The low levels of LiH₄⁶⁺ as a centred trigonal pyramid

Nucleus 1 (charge 3) is at (0,0,0); nuclei 2–4 (charge 1) are at height z = 0, 2 from the z axis, at azimuths 0°, 120° and 240°; nucleus 5 (charge 1) is at (0,0,2). They are held fixed. An electron in ℝ³, at distances r₁, …, r₅ from them, has H = −½Δ − 3/r₁ − 1/r₂ − 1/r₃ − 1/r₄ − 1/r₅ in atomic units. Which levels lie below −2.10125, and in what order?

Bounds are rounded outwards (lower ones down, upper ones up). Gaps come from the printed bounds, as does the estimate's percentage error, which is rounded down.

The point group C₃v makes the sites within {2–4} equivalent. Its 3 symmetry sectors are named here by a function that belongs to each, about the centroid, (s) being the invariant one and φ the azimuth; (x,y) is 2-fold. The second level of (s) is called 2(s). One s orbital on each of the 5 sites spans 3×(s) and (x,y), and the 15 p orbitals span 4×(s), 5×(x,y) and (sin 3φ).

Charge 3 alone has shells at −9/2, −9/8 and −1/2, and the others add −2.00 at its site. First-order perturbation theory within each shell is uncertified, and its states needn't resemble the true ones. Matched to each sector's levels by rank, it puts 1(s) near −6.500, 2(s) near −3.120, 1(x,y) near −3.033, 3(s) near −2.760, 4(s) near −1.816 and 2(x,y) near −1.802.

By Birman–Schwinger, the levels below −(2.05)²/2 are as many as the eigenvalues above 2.05 of Σ ZᵢPᵢₙ/n, where Zᵢ is site i's charge and Pᵢₙ projects on its shell n of Sturmians (hydrogen orbitals with exponent 2.05) in the inner product of −½Δ + 2.10125. Past shell N, replacing 1/n by 0 can only lower that count, and by 1/(N+1) only raise it. The larger count is finite once 7/(N+1) < 2.05, from N = 3 on. Interval arithmetic gives these numbers of levels in each sector, and of states in all:
N | (s) | (x,y) | others | states | time
2 | ≥1 | ≥0 | ≥0 | ≥1 | 7 ms
3 | 2–7 | 1–5 | 0 | 4–17 | 20 ms
4 | 3–5 | 1–3 | 0 | 5–11 | 30 ms
6 | 4 | 2 | 0 | 8 | 50 ms
So exactly 8 states, not counting spin, lie below −2.10125.

Moving the exponent from 2.05 until a count changes encloses each level E.
level | N=4 (0.1 s) | N=8 (0.4 s) | N=12 (3.7 s) | functions | last gap/(−E)
1(s) | [−7.31, −5.37] | [−6.65, −6.29] | [−6.56, −6.42] | 664 | 2%
2(s) | [−3.51, −2.76] | [−3.296, −3.218] | [−3.272, −3.243] | 664 | 0.9%
3(s) | [−3.15, −2.34] | [−2.972, −2.887] | [−2.951, −2.920] | 664 | 1%
4(s) | [−2.6, −1.7] | [−2.347, −2.299] | [−2.336, −2.322] | 664 | 0.6%
1(x,y) | [−3.27, −2.65] | [−3.163, −3.138] | [−3.1569, −3.1500] | 1078 | 0.2%
2(x,y) | [−2.52, −1.64] | [−2.259, −2.215] | [−2.2486, −2.2385] | 1078 | 0.5%
Of 8 pairs of levels in different sectors, these columns order 4, 8 and 8. N = 12 proves 1(s) < 2(s) < 1(x,y) < 3(s) < 4(s) < 2(x,y).

The first excitation, to 2(s), costs between 3.14 and 3.32. Among the pairs of levels in different sectors that the first-order estimate orders, these bounds confirm 8 and reverse none. The estimate −1.816 for 4(s) is at least 21% too high.

With all lengths times 2, N = 12 gives 1(s) in [−5.68, −5.26], 2(s) in [−2.236, −2.156], 1(x,y) in [−2.148, −2.118], 3(s) in [−2.102, −2.026], 4(s) in [−1.778, −1.742] and 2(x,y) in [−1.723, −1.683]. So these levels have the same order at both sizes.